Weighted Anderson clusters for the spin-1 Heisenberg J₁–J₂ chain with three-site exchange

Each site n ∈ ℤ has a spin Sₙ of length 1 (ħ = 1), and

H = Σₙ [Sₙ·Sₙ₊₁ + 2 Sₙ·Sₙ₊₂ + 0.05 {Sₙ·Sₙ₊₁, Sₙ₊₁·Sₙ₊₂}],

where braces are an anticommutator. Bound the ground-state energy per site, e, by sharing each coupling among its copies in a finite cluster, equally and then optimally.

Gaps come from the printed, rounded bounds.

If the translates of K add up to H, then e is at least K's lowest level. All bounds are verified and rounded outwards. On S₁S₂S₃, equal shares give

K = (1/2) (S₁·S₂ + S₂·S₃) + 2 S₁·S₃ + (1/20) {S₁·S₂, S₂·S₃}.

For total spin 1, with S₁ + S₂ of length 0, 1 or 2, the matrix is [[−1, −11√3/10, 0], [−11√3/10, −17/10, −√15/4], [0, −√15/4, −17/5]]. The sectors of K begin at −2.9 for total spin 0 (1 multiplet), −(69 + √9289)/40 ≈ −4.1345 for 1 (3), −1.55 for 2 (2) and 3.1 for 3 (1). So e ≥ −4.135.

On S₁…S₅, equal shares give

K = (1/4) (S₁·S₂ + S₂·S₃ + S₃·S₄ + S₄·S₅) + (2/3) (S₁·S₃ + S₂·S₄ + S₃·S₅) + (1/60) ({S₁·S₂, S₂·S₃} + {S₂·S₃, S₃·S₄} + {S₃·S₄, S₄·S₅}).

The lowest sectors of K begin at −3.208 for total spin 0 (6 multiplets), −3.5013 for 1 (15), −2.732 for 2 (15) and −1.303 for 3 (10). So e ≥ −3.502.

The lowest multiplet has ⟨S₁·S₂⟩ = −0.21, ⟨S₂·S₃⟩ = −0.02, ⟨S₃·S₄⟩ = −0.02 and ⟨S₄·S₅⟩ = −0.21; ⟨S₁·S₃⟩ = −1.47, ⟨S₂·S₄⟩ = −1.96 and ⟨S₃·S₅⟩ = −1.47; ⟨{S₁·S₂, S₂·S₃}⟩ = −2.00, ⟨{S₂·S₃, S₃·S₄}⟩ = −2.63 and ⟨{S₃·S₄, S₄·S₅}⟩ = −2.00. To first order, moving part of a positive coupling to a copy with a higher mean raises the level, though the joint optimum need not follow this for every copy. Optimizing and rounding gives

K = 0.2 S₁·S₂ + 0.3 S₂·S₃ + 0.3 S₃·S₄ + 0.2 S₄·S₅ + S₁·S₃ + S₃·S₅ + 0.05 {S₂·S₃, S₃·S₄}.

The lowest sectors of K begin at −3.141 for total spin 0, −3.182 for 1, −3.124 for 2 and −2.988 for 3. So e ≥ −3.182. This cluster's −3.154 in the table below uses the shares before rounding.

Matrix-product states of bond dimension χ give e ≤ −2.471 (χ = 2), −2.824 (χ = 4), −2.862 (χ = 8), −2.903 (χ = 16), −2.939 (χ = 32) and −2.942 (χ = 48). The table has each cluster's lower bound with equal shares, that level's total spin, and the bound with optimized shares. A gap is the distance to −2.942 as a fraction of |e| ≈ 2.942.

cluster | states | equal shares | total spin | gap | optimized | gap | time
S₁S₂S₃ | 27 | −4.135 | 1 | 41% | −4.135 | 41% | 0.01 s
S₁…S₄ | 81 | −4.231 | 0 | 44% | −4.135 | 41% | 0.01 s
S₁…S₅ | 243 | −3.502 | 1 | 19% | −3.154 | 7.2% | 0.04 s
S₁…S₆ | 729 | −3.422 | 0 | 16% | −3.148 | 7.0% | 0.07 s
S₁…S₇ | 2187 | −3.229 | 0 | 9.8% | −3.124 | 6.2% | 0.4 s
S₁…S₈ | 6561 | −3.304 | 0 | 12% | −3.121 | 6.1% | 2 s
S₁…S₉ | 19683 | −3.164 | 0 | 7.5% | −3.024 | 2.8% | 4 s

So −3.024 ≤ e ≤ −2.942. The lower bound comes from the row S₁…S₉, by a separate certificate that is not printed. Optimized, S₁…S₅ already beats the −3.164 of nine spins with equal shares. On S₁…S₇ optimizing gains 0.105. With the rest kept equal, reweighting Sₙ·Sₙ₊₁ alone recovers 48% of the unrounded gain; Sₙ·Sₙ₊₂ alone, 45%; {Sₙ·Sₙ₊₁, Sₙ₊₁·Sₙ₊₂} alone, 21% (separate gains need not add up).

On S₁…S₉, the rounded shares below, listed from left to right, prove e ≥ −3.026. This cluster's −3.024 in the table above uses the shares before rounding. At the optimum, some state of the lowest level gives all copies of a term one mean. The means are uncertified.

term | copies' means at equal shares | new shares | common mean at the optimum | trial state
Sₙ·Sₙ₊₁ | −1.23, 0.48, −0.29, −0.06, −0.06, −0.29, 0.48, −1.23 | 0.06, 0.11, 0.17, 0.16, 0.16, 0.17, 0.11, 0.06 | −0.113 | −0.100
Sₙ·Sₙ₊₂ | −1.37, −1.52, −1.37, −1.29, −1.37, −1.52, −1.37 | 0.31, 0.03, 0.65, 0.02, 0.65, 0.02, 0.32 | −1.409 | −1.375
{Sₙ·Sₙ₊₁, Sₙ₊₁·Sₙ₊₂} | −1.87, −1.99, −1.77, −1.61, −1.77, −1.99, −1.87 | 0.01, 0, 0.01, 0.01, 0.01, 0, 0.01 | −1.864 | −1.856

Periodic rings have the uncertified energies per site −3.1173 for 8 sites (below [−3.024, −2.942]), −2.7808 for 9 (above) and −2.8234 for 10 (above).

With coupling J on {Sₙ·Sₙ₊₁, Sₙ₊₁·Sₙ₊₂}, the cluster S₁…S₅ has these rounded best shares. The upper bounds use χ ≤ 16.

J | equal-share bound | shares of Sₙ·Sₙ₊₁ | Sₙ·Sₙ₊₂ | {Sₙ·Sₙ₊₁, Sₙ₊₁·Sₙ₊₂} | e ≥ | e ≤
0.025 | −3.447 | 0.2, 0.3, 0.3, 0.2 | 1, 0, 1 | 0, 0.025, 0 | −3.122 | −2.857
0.075 | −3.557 | 0.2, 0.3, 0.3, 0.2 | 1.02, −0.04, 1.02 | 0.02, 0.035, 0.02 | −3.212 | −2.949
0.1 | −3.614 | 0.2, 0.3, 0.3, 0.2 | 1.05, −0.1, 1.05 | 0, 0.1, 0 | −3.267 | −2.996
0.15 | −3.729 | 0.18, 0.32, 0.32, 0.18 | 1.08, −0.16, 1.08 | 0, 0.15, 0 | −3.370 | −3.096